The three lowest ¹Pᵉ levels of Be²⁺, with the nucleus screened at κ = 0.006

Two electrons move in continuous space around a fixed nucleus of charge 4. In atomic units,
H = p₁²/2 + p₂²/2 − 4exp(−0.006r₁)/r₁ − 4exp(−0.006r₂)/r₂ + 1/r₁₂.
The ¹Pᵉ sector has L = 1, even parity and symmetry in the positions of 1 and 2. It has no s orbitals, so its continuum starts at E∞, the screened 2p energy of Be³⁺. Enclose its lowest levels E₁ ≤ E₂ ≤ E₃, relative to the binding energies Bₖ = E∞ − Eₖ, taking the bound on E₄ from a homotopy.

Bounds and the final ranges are rounded outwards (lower ends down, upper ends up), but Ritz values along the path to the nearest. Gaps, shortfalls and margins come from the printed numbers, unless stated otherwise.

The start. Dropping 1/r₁₂ leaves H(0), two electrons in −4exp(−0.006r)/r. Counting nodes in interval arithmetic gives −1.9760897320 ≤ E∞ ≤ −1.9760897318. Every other orbital with l ≥ 1 lies above −0.87, and twice that exceeds E∞, so below E∞ one electron stays in 2p. Screening raises a level by between 0 and 0.024:
orbital | Coulomb | screened ≥ | Coulomb + 0.024
3p | −0.88889 | −0.86513 | −0.86489
4p | −0.50000 | −0.47643 | −0.47600
5p | −0.32000 | −0.29666 | −0.29600
6p | −0.22222 | −0.19916 | −0.19822
7p | −0.16327 | −0.14054 | −0.13927
8p | −0.12500 | −0.10263 | −0.10100
9p | −0.09877 | −0.07681 | −0.07477
10p | −0.08000 | −0.05851 | −0.05600
11p | −0.06612 | −0.04510 | −0.04212
12p | −0.05556 | −0.03505 | −0.03156
13p | −0.04734 | −0.02737 | −0.02334
Adding E∞, the lowest ¹Pᵉ levels of H(0) are at least −2.8413 (2p3p), −2.4526 (2p4p), −2.2728 (2p5p), −2.1753 (2p6p), −2.1167 (2p7p), −2.0788 (2p8p), −2.0529 (2p9p), −2.0346 (2p10p), −2.0212 (2p11p), −2.0112 (2p12p) and −2.0035 (2p13p).

The homotopy. H(t) = H(0) + t/r₁₂ increases with t, so a lower bound on a level holds for all later t. Each step picks a t at which level j is still under the known bound ρ on level j + 1, and bounds level j by Temple's inequality, Eⱼ ≥ ⟨H⟩ − σ²/(ρ − ⟨H⟩), for a function of 117 terms with variance σ². It starts from H(0)'s level 7, and rounds each bound down:
t | known | ⟨H(t)⟩ | σ² | new
0.47 | E₇ ≥ −2.0529 | −2.05328 | 9.63e-8 | E₆ ≥ −2.0536
0.94 | E₆ ≥ −2.0536 | −2.05421 | 2.69e-7 | E₅ ≥ −2.0547
1 | E₅ ≥ −2.0547 | −2.08665 | 4.48e-7 | E₄ ≥ −2.0867
So the index falls from 7 to 4, and that level's Ritz value at t = 1 is −2.0866.

The lowest Ritz values along the path, in the homotopy's space of 117 terms:
t | E₁ | E₂ | E₃ | E₄ | E₅
0 | −2.8412 | −2.4525 | −2.2727 | −2.1752 | −2.1166
0.25 | −2.7613 | −2.4024 | −2.2391 | −2.1512 | −2.0987
0.5 | −2.6838 | −2.3544 | −2.2071 | −2.1285 | −2.0817
0.75 | −2.6088 | −2.3085 | −2.1766 | −2.1069 | −2.0657
1 | −2.5363 | −2.2648 | −2.1479 | −2.0866 | −2.0507

Temple and Lehmann. Take the bound on E₄ as ρ = −2.0867. No level lies between E₃ and ρ, so (H − E₃)(H + 2.0867) ≥ 0. Any ψ with ⟨H⟩ < −2.0867 and variance σ² then gives E₃ ≥ ⟨H⟩ − σ²/(−2.0867 − ⟨H⟩). Temple's bound uses the third Rayleigh–Ritz function, and Lehmann's the function that maximizes the right-hand side, among
ψ = AP(Ω) exp(−2r₁ − 0.6r₂) + AP(Ω − 2) exp(−3r₁ − 3r₂) + (1 ↔ 2),
where wⱼ = xⱼ + iyⱼ, A = w₁z₂ − z₁w₂, and each P(n) is any polynomial of degree n in r₁, r₂, r₁₂ (absent for n < 0). The table gives the Ritz upper bound, that function's variance, the two lower bounds, and the gap from Lehmann to Ritz.
Ω | terms | Ritz | σ² | Temple | Lehmann | gap/B₃ | seconds
1 | 4 | −0.86 | 0.706 | – | – | – | 0.07
2 | 10 | −2.09809 | 0.0955 | −10.5 | −2.26 | 0.94 | 0.06
3 | 21 | −2.14721 | 0.00119 | −2.167 | −2.1493 | 0.012 | 0.3
4 | 38 | −2.14784 | 6.15e-5 | −2.1489 | −2.14805 | 0.0012 | 0.6
5 | 63 | −2.1478632 | 3.54e-6 | −2.147922 | −2.147890 | 1.6e-4 | 1
6 | 97 | −2.1478638 | 5.65e-7 | −2.1478731 | −2.1478687 | 2.9e-5 | 2
7 | 142 | −2.14786385 | 9.85e-8 | −2.1478655 | −2.14786456 | 4.1e-6 | 4
8 | 199 | −2.147863859 | 1.21e-8 | −2.14786406 | −2.147863937 | 4.5e-7 | 8
Up to Ω = 1 the Ritz value exceeds −2.0867, so no lower bound is given. At Ω = 3, by the unrounded values, Lehmann gives up about 4.9e-4 in ⟨H⟩ to cut σ² from 0.00119 to 1.51e-4. Interval arithmetic certifies −2.147863937 ≤ E₃ ≤ −2.147863859, and the upper bound gives the scale B₃ ≈ 0.1718.

A certificate of 10 terms:
ψ = (1 − 1.85r₂ − 0.265r₁₂ + 0.602r₂² + 0.0679r₂r₁₂ + 0.0221r₁₂² − 0.0496r₂³ − 0.00672r₂r₁₂² + 0.000149r₂r₁₂³) A exp(−2r₁ − 0.6r₂) + (1.29r₂r₁₂) A exp(−3r₁ − 3r₂) + (1 ↔ 2)
has ⟨H⟩ ≈ −2.14695 and σ² ≈ 1.24e-4. Subtracting 1.24e-4/0.06025 gives E₃ ≥ −2.1491, which is 0.0072 B₃ short of the upper bound. Refitting without each term in turn, with unrounded coefficients, multiplies the shortfall by 4.2, 27, 3.6, 58, 2.1, 2.1, 96, 1.8, 1.3, 1.9.

Uncertified moments of three trial functions for E₃, where a cusp is the mean logarithmic slope of ψ/A at contact:
function | Ritz, Ω = 3 | Lehmann, Ω = 3 | Ritz, Ω = 8
⟨r₁⟩ = ⟨r₂⟩ | 6.522 | 6.698 | 6.266
⟨r₁₂⟩ | 11.89 | 12.23 | 11.38
⟨1/r₁₂⟩ | 0.1067 | 0.09988 | 0.1118
cusp in r₁ (Kato's value: −2) | −1.988 | −2.001 | −2.000

Level 2. The lower bound on E₃, rounded down, now serves as ρ = −2.148, with
ψ = AP(Ω) exp(−2r₁ − 0.98r₂) + AP(Ω − 2) exp(−3r₁ − 3r₂) + (1 ↔ 2).
Ω | terms | Ritz | σ² | Temple | Lehmann | gap/B₂ | seconds
1 | 4 | −2.03 | 0.391 | – | – | – | 0.06
2 | 10 | −2.253 | 0.0146 | −2.40 | −2.298 | 0.16 | 0.1
3 | 21 | −2.2642 | 0.00140 | −2.277 | −2.2654 | 0.0042 | 0.3
4 | 38 | −2.264791 | 9.56e-5 | −2.26561 | −2.264836 | 1.6e-4 | 0.6
5 | 63 | −2.2648145 | 2.01e-6 | −2.264832 | −2.2648161 | 5.5e-6 | 1
6 | 97 | −2.26481498 | 1.56e-7 | −2.2648164 | −2.26481523 | 8.7e-7 | 3
Up to Ω = 1 the Ritz value exceeds −2.148, so no lower bound is given. At Ω = 2, by the unrounded values, Lehmann gives up about 0.0050 in ⟨H⟩ to cut σ² from 0.0146 to 0.00492. So −2.26481523 ≤ E₂ ≤ −2.26481498, and the upper bound gives the scale B₂ ≈ 0.2887.

A certificate of 9 terms:
ψ = (r₂ + r₁ + 0.18r₁₂ − 0.55r₁r₂ + 0.095r₁r₁₂ + 0.071r₁r₂² − 0.0048r₂r₁₂² − 0.014r₂⁴ − 0.0037r₁r₂²r₁₂) A exp(−2r₁ − 0.98r₂) + (1 ↔ 2)
has ⟨H⟩ ≈ −2.264609 and σ² ≈ 1.07e-4. Subtracting 1.07e-4/0.116609 gives E₂ ≥ −2.26553, which is 0.0025 B₂ short of the upper bound. Refitted without each term in turn, the shortfall grows by factors of 200, 20, 10, 10, 3.0, 4.8, 4.1, 450, 2.3.

What mattered for E₂. With the space at Ω = 5 restricted in one way at a time, the unrounded bounds lie this far from the unrounded Ritz value at Ω = 6, in units of B₂:
restriction | terms | Ritz above | Lehmann below
full space | 63 | 1.4e-6 | 3.6e-6
without exp(−3r₁ − 3r₂) | 56 | 2.8e-6 | 7.6e-6
no r₁₂ in P | 25 | 0.0014 | 0.020
even powers of r₁₂ in P | 39 | 5.5e-5 | 0.0032
P linear in r₁₂ | 42 | 7.5e-6 | 3.2e-4
P quadratic in r₁₂ | 53 | 1.6e-6 | 1.3e-5

Level 1. The lower bound on E₂, rounded down, now serves as ρ = −2.265, with
ψ = AP(Ω) exp(−2r₁ − 1.3r₂) + AP(Ω − 2) exp(−3r₁ − 3r₂) + (1 ↔ 2).
Ω | terms | Ritz | σ² | Temple | Lehmann | gap/B₁ | seconds
0 | 1 | −2.3699 | 0.328 | −5.5 | −5.5 | 5.6 | 0.04
1 | 4 | −2.5306 | 0.0116 | −2.575 | −2.547 | 0.029 | 0.06
2 | 10 | −2.53619 | 4.48e-4 | −2.5379 | −2.53652 | 5.9e-4 | 0.09
3 | 21 | −2.5363408 | 1.68e-5 | −2.536403 | −2.5363485 | 1.4e-5 | 0.3
4 | 38 | −2.53634361 | 2.20e-7 | −2.53634443 | −2.53634417 | 1.0e-6 | 0.6
So −2.53634417 ≤ E₁ ≤ −2.53634361, and the upper bound gives the scale B₁ ≈ 0.5603.

A certificate of 8 terms:
ψ = (1 + 0.75r₁ + 0.14r₂² − 0.24r₁r₂ + 0.05r₂r₁₂ + 0.028r₂³ + 0.022r₁r₂r₁₂ − 0.0027r₂r₁₂²) A exp(−2r₁ − 1.3r₂) + (1 ↔ 2)
has ⟨H⟩ ≈ −2.536319 and σ² ≈ 5.88e-5. Subtracting 5.88e-5/0.271319 gives E₁ ≥ −2.53654, which is 3.5e-4 B₁ short of the upper bound. Refitted without each term in turn, the shortfall grows by factors of 7.9, 7.8, 4.1, 9.0, 9.9, 3.8, 7.5, 1.9.

Where the slack in E₁ is. By quadrature, each range of the larger distance holds these shares of the Ritz function's probability and variance:
max(r₁, r₂) | probability at Ω = 3 | σ² at Ω = 2 | σ² at Ω = 3
below 0.5 | < 0.1% | 2.1% | 5.2%
0.5 to 1 | < 0.1% | 29.0% | 29.0%
1 to 4 | 63.6% | 51.0% | 53.6%
4 to 10 | 36.4% | 17.8% | 11.6%
above 10 | < 0.1% | 0.1% | 0.6%

What the starting level buys:
start at t = 0 | steps in t | E₄ ≥ | margin over E₃'s upper bound, in B₃
E₄ ≥ −2.1753 | none | −2.1753 | too low
E₅ ≥ −2.1167 | 0.63 | −2.1179 | 0.17
E₆ ≥ −2.0788 | 0.54, 1 | −2.0868 | 0.36
E₇ ≥ −2.0529 | 0.47, 0.94, 1 | −2.0867 | 0.36
E₈ ≥ −2.0346 | 0.415, 0.83, 1, 1 | −2.0867 | 0.36
E₉ ≥ −2.0212 | 0.375, 0.745, 1, 1, 1 | −2.0867 | 0.36
E₁₀ ≥ −2.0112 | 0.335, 0.665, 1, 1, 1, 1 | −2.0867 | 0.36
E₁₁ ≥ −2.0035 | 0.305, 0.605, 0.91, 1, 1, 1, 1 | −2.0867 | 0.36

What follows. One unit of energy is about 27.211 eV, and the approximate values come from the lower ends. The last 2 columns show how far each lower bound falls short of the best upper one, divided by that level's scale.
k | Bₖ | ≈ Bₖ in eV | H(0) | Lehmann
1 | 0.56025387 to 0.56025444 | 15.2 | 0.54 | 1.0e-6
2 | 0.28872524 to 0.28872550 | 7.86 | 0.65 | 8.7e-7
3 | 0.171774127 to 0.171774206 | 4.67 | 0.73 | 4.5e-7
The fourth ¹Pᵉ level is bound by at most 0.12.